A spin glass with unequal bonds on the honeycomb lattice, repeating every 18 sites

The infinite honeycomb lattice consists of the integer points (x, y) with x − y not divisible by 3, with metric R² = x² + xy + y². Spins σ = ±1 have H = −Σ J σσ′, with bonds on the pairs at R² = 1. The couplings have periods (3,3) and (−3,6). A cell's sites are a (1,0), b (0,1), c (2,1), d (0,2), e (1,2), f (3,2), g (−1,3), h (1,3), i (2,3), j (−1,4), k (0,4), l (2,4), m (−2,5), n (0,5), o (1,5), p (−1,6), q (1,6), r (0,7). Two letters name a bond, which may cross into the next cell. Unless listed, J = 1.

Sample 1: J = −1 on am, ap, fr, hi, il, jm; J = −2 on dg, fm, gj; J = 2 on cr, de, jk, no, qr; J = −3 on np; J = 3 on bd, bl, eh, gq, hk, kn, oq.
Sample 2: J = −1 on ce, cp, de, kn; J = 2 on am, dg, gq; J = 3 on fm, hk, jk, lo.
Sample 3: J = −1 on bd, cp, cr, eh, jk, jm, kn, np, qr; J = −2 on fr, hi; J = 2 on ab, il, oq; J = −3 on dg, fi, no; J = 3 on ce, gj.

Bound each sample's ground-state energy per cell, E₀, over all configurations of the infinite lattice.

Per cell, E = −S + 2W, where S is the sum of the strengths |J|, and W is that sum over the broken (positive) terms. A loop with a negative product of J is frustrated: it must break a bond. If such loops are weighted so that those through each term add to at most its strength, their total weight is at most W. Those tried here repeat no letter, and loops must close in the infinite lattice.

Sample 1 has S = 51. Its shortest candidates have 6 terms (abdecp, ablifm, bdgqol, cpnoqr), and the best weights give W ≥ 3.
The certificate puts weight 1 on ablifm, bdgqol, cpnoqr. So E₀ ≥ −51 + 2·3 = −45.
Setting σ = −1 only on f, g, i, l, m, p, and reversing all spins with each step of (3,3), breaks cp, il, lo, so W = 3 and E₀ = −45. A ground state can break terms with spare strength only at zero density, and here these are ap, bd, bl, ce, cr, de, dg, eh, fm, fr, gj, gq, hi, hk, jk, jm, kn, no, np, oq, qr.

Sample 2 has S = 38. Its shortest candidates have 6 terms (abdecp, amjknp, cehifr, cpnoqr, dehkjg, hilonk), and the best weights give W ≥ 3.
The certificate puts weight 1/2 on amjknp, abdecp, cpnoqr, cehifr, dehkjg, hilonk. So E₀ ≥ −38 + 2·3 = −32.
Setting σ = +1 only on c breaks cr, de, kn, so W = 3 and E₀ = −32. Strength is spare on ab, am, bd, bl, dg, fi, fm, fr, gj, gq, hk, il, jk, jm, lo, oq, qr.

Sample 3 has S = 42. Its shortest candidates have 6 terms (ablifm, cehifr, cpnoqr, dehkjg, fmjgqr, hilonk), and the best weights give W ≥ 3.
The certificate puts weight 1 on ablifm, cehifr, hilonk. So E₀ ≥ −42 + 2·3 = −36.
Setting σ = +1 only on a, b, f, g, h, j, n, r, and reversing all spins with each step of (3,3) or (−3,6), breaks cr, fm, hk, so W = 3 and E₀ = −36. Strength is spare on ab, ap, bd, ce, cp, de, dg, fi, fr, gj, gq, jk, jm, no, np, oq, qr.

All this took 0.1 s.